Closed-form bounds for a C₁₁H₁₁ radical with one square in the Hubbard model

The molecule is C₁₁H₁₁, with the SMILES [CH2]C=C1C(=C)C(=CC=C)C1=C. Its 11 carbons, numbered in that order, have one π orbital each, and the 11 bonds are 1–2–3–4–5, 6–7–8–9, 10–11, 3–10, 4–6 and 6–10. The Hamiltonian is H = −t Σ hᵢⱼ + U Σ nᵢ↑nᵢ↓, where hᵢⱼ = Σσ (c†ᵢσ cⱼσ + h.c.) hops along a bond. Here t = 1 and U = 6, so energies are in units of t.

We bracket E₀, the lowest energy of this finite lattice model with 11 π electrons, from the bond graph and its spectrum. Working figures are rounded, while bounds come from interval arithmetic.

Bounds are rounded outwards (lower ones down, upper ones up), and working figures to the nearest. Gaps and percentages come from the printed bounds.

The graph is bipartite, with the six atoms 1, 3, 5, 6, 8 and 11 on one sublattice and five on the other, so by Lieb's theorem the ground state has spin 1/2. Its adjacency matrix A has one zero eigenvalue, and the others are ±x, where y = x² solves y⁵ − 11y⁴ + 38y³ − 53y² + 29y − 4 = 0. So x = 2.454, 1.558, 1.162, 1 and 0.450. Dropping the repulsion gives E₀ ≥ −2Σx ≥ −13.248.

At half filling the repulsion equals 3Σ(nᵢ − 1)². Give each atom all of its repulsion and half of each hop. Its d neighbours act as one orbital with hopping √d/2, so that star's lowest energy is 1.5 − √(2.25 + d). With four of degree 1, three of degree 2 and four of degree 3, E₀ ≥ −4×0.3028 − 3×0.5616 − 4×0.7913 = −6.0612.

Langer and Mattis's bound splits H − 16.5 by spin, into two copies of Tσ + 1.5Σsᵢ(nᵢσ − ½), where Tσ is one spin's hopping and sᵢ = 2nᵢ,−σ − 1 = ±1 is conserved. With s the diagonal matrix of those signs, each is at least −½tr√(A² + 2.25 − 1.5(As + sA)). Changing sign on one sublattice reverses only the last term, so by concavity it can be dropped:
E₀ ≥ 16.5 − tr√(A² + 2.25) ≈ 16.5 − 2(2.876 + 2.163 + 1.897 + 1.803 + 1.566) − 1.5 = −5.610, and the certified bound is E₀ ≥ −5.610.

Counting closed walks avoids the eigenvalues. From tr A² = 22, Jensen's inequality gives E₀ ≥ 16.5 − 11√(2 + 2.25) ≥ −6.178. The graph has 11 bonds, 15 two-bond paths, 21 three-bond paths, four three-armed stars, one 4-cycle and four tailed 4-cycles, so tr A⁴ = 2×11 + 4×15 + 8×1 = 90 and tr A⁶ = 2×11 + 12×15 + 6×21 + 12×4 + 48×1 + 12×4 = 472. The Gauss rule with these moments of y = x² has nodes at the roots of 253y² − 1606y + 1142, 0.816 and 5.532, with weights 8.238 and 2.762. It can only overestimate √(y + 2.25), whose fourth derivative is negative, so E₀ ≥ −5.630, which recovers 96% of the 0.568 that Jensen lost.

For upper bounds, let the two spins fill the negative levels of −A with opposite staggered potentials ±Δ. At Δ = 2.7, with ω = √(x² + Δ²), each eigenvalue ±x contributes −x²/ω to the hopping energy and Δ/ω to the total staggered moment.

x | eigenvalues | ω | x²/ω | Δ/ω
2.454 | 2 | 3.649 | 1.650 | 0.740
1.558 | 2 | 3.117 | 0.779 | 0.866
1.162 | 2 | 2.939 | 0.459 | 0.919
1.000 | 2 | 2.879 | 0.347 | 0.938
0.450 | 2 | 2.737 | 0.074 | 0.986
0.000 | 1 | 2.700 | 0.000 | 1.000

The hopping energy is −6.618, and the moment per atom is m = 0.8998. Each atom's double occupancy is (1 − mᵢ²)/4, and uneven moments only lower the total, so this spin-density wave's repulsion is at most 16.5(1 − m²) ≈ 3.141, and E₀ ≤ −3.477. A self-consistent unrestricted determinant reaches −3.500, with |n↑ − n↓| = 0.95 (5, 11), 0.94 (1, 9), 0.89 (2, 7, 8) and 0.85 (3, 4, 6, 10) on the atoms in brackets.

A product of singlets puts the two-electron ground state on 2–3, 4–5, 6–7, 8–9 and 10–11 (3 − √13 = −0.6056 each), and leaves one electron on atom 1. The other six bonds average to zero, so E₀ ≤ −3.027.

With the unrestricted determinant, −5.610 ≤ E₀ ≤ −3.500, a gap of 60% of that state's binding energy from separate atoms. Redoing the closed-form constructions at other U gives:

U | E₀ ≥ | ≤ spin-density wave | ≤ product of singlets | gap to the best of these
0.5 | −12.077 | −11.885 | −8.827 | 1.6%
1 | −11.057 | −10.539 | −7.807 | 4.9%
2 | −9.393 | −8.026 | −6.180 | 17%
4 | −7.090 | −4.937 | −4.142 | 44%
8 | −4.600 | −2.666 | −2.360 | 73%
16 | −2.598 | −1.363 | −1.231 | 91%